An exciton in a square quantum well in a magnetic field

An electron and a hole with m_h/m_e = 1 lie between hard walls at z = 0 and 0.75. With p their relative momentum in the plane and r their distance, H = ½(p + A)² − 0.25∂²/∂z_e² − 0.25∂²/∂z_h² − 1/r, and A = (−y, x), in effective atomic units. In the continuum, enclose E, the lowest level with L_z = 0 that is even about the midplane, measured from (8/9)π² + 1.

Bounds are rounded outwards (lower ones down, upper ones up), with the costs Δ rounded down, and θ and the lowest K up. Percentages come from the printed bounds, and the one after “at most” is rounded up.

With ρ the distance in the plane, 1/r ≤ 1/ρ, and dropping the diamagnetic term gives the two-dimensional level n = 1/2, E ≥ −2 − 1, the last term being B(L_z − 1)/2.

Subband n is sin(nπz/0.75). The next six pairs of electron and hole subbands of even parity, (2, 2), (1, 3), (3, 1), (3, 3), (2, 4) and (4, 2), cost 3, 4, 4, 8, 9 and 9 times (8/9)π² more than the lowest, or at least Δ = 26.3, 35, 35, 70.1, 78.9 and 78.9. Hydrogen's ground state and the diamagnetic inequality give ⟨1/r⟩ ≤ √(2⟨K⟩) for the whole kinetic energy K. The ratio of that bound to K's excess over the threshold falls as K grows. So in the higher subbands it is greatest at their lowest K, about 36.1, where it's √72.2/26.3 ≤ θ = 0.33. So 0.67Δ is left after the attraction. Let V(ρ) be the elements of 1/r from the lowest subband, with V₁ the diagonal one. Keeping that subband alone, the planar well of depth V₁ bounds E from above. Completing a square with each higher subband's remaining cost gives the deeper well W = V₁ + ΣV²/(0.67Δ), which bounds it from below. The table shows three of the V. Its W sums five, unrounded, and charges the rest of the variance to the sixth Δ.
ρ | 1/ρ | V₁ | V to (2, 2) | V to (1, 3) | V to (3, 1) | variance of 1/r | W | 0.77/ρ + 0.32 + 0.5ρ²
0.03 | 33.3 | 10.7 | 4.3 | −2.2 | −2.2 | 73 | 13.0 | 26.0
0.05 | 20.0 | 8.72 | 3.0 | −1.6 | −1.6 | 28 | 9.74 | 15.7
0.07 | 14.3 | 7.46 | 2.3 | −1.2 | −1.2 | 14 | 8.00 | 11.3
0.1 | 10.0 | 6.19 | 1.6 | −0.87 | −0.87 | 5.9 | 6.43 | 8.03
0.2 | 5.00 | 3.97 | 0.64 | −0.35 | −0.35 | 0.75 | 4.01 | 4.19
0.3 | 3.33 | 2.92 | 0.31 | −0.17 | −0.17 | 0.16 | 2.92 | 2.93
0.4 | 2.50 | 2.29 | 0.17 | −0.096 | −0.096 | 0.048 | 2.30 | 2.33
0.6 | 1.67 | 1.59 | 0.064 | −0.037 | −0.037 | 0.0069 | 1.60 | 1.78
1 | 1.00 | 0.983 | 0.016 | −0.0095 | −0.0095 | 4.5e-4 | 0.983 | 1.59
The last column is proved to exceed W, so E ≥ −1 − 0.32 − 0.77²/(2·0.5²) ≥ −2.51. The mean squared separation along z is 0.5625·(1/6 − 1/π²) ≈ 0.0368, so far out V₁ ≈ 1/ρ − 0.0184/ρ³.

Fine staircases put V₁'s level between −1.8714 and −1.8648, so E ≤ −1.8648. All the V² add up to the variance of 1/r in the lowest subband, so W's sum can stop after a few terms, with the remainder charged to the next Δ:
terms | next Δ | lower | gap/binding | seconds
0 | 26.3 | −1.9570 | 4.9% | 0.4
1 | 35 | −1.9406 | 4.1% | 0.4
2 | 35 | −1.9406 | 4.1% | 0.4
3 | 70.1 | −1.9214 | 3.0% | 0.4
5 | 78.9 | −1.9197 | 2.9% | 0.4
So one subband misses at most 3.0% of the binding energy, which is taken at the upper bound. The staircases' own error is 12% of the last gap.

The one-subband state has ⟨ρ⟩ ≈ 0.599 and ⟨V₁⟩ ≈ 2.23, and ⟨V²⟩/Δ is 0.38/26.3 ≈ 0.014 for (2, 2), 0.11/35 ≈ 0.0031 for (1, 3), 0.11/35 ≈ 0.0031 for (3, 1), 0.16/70.1 ≈ 0.0023 for (3, 3) and 0.039/78.9 ≈ 4.9e-4 for (2, 4) (uncertified).

Scaling the width, with each E measured from its own subband:
width | θ | lower | upper | gap/binding
0.225 | 0.096 | −2.36359 | −2.35498 | 0.37%
0.45 | 0.2 | −2.1181 | −2.0949 | 1.1%
0.6 | 0.26 | −2.0054 | −1.9687 | 1.9%
0.75 | 0.33 | −1.9197 | −1.8648 | 2.9%
0.9 | 0.4 | −1.8562 | −1.7768 | 4.5%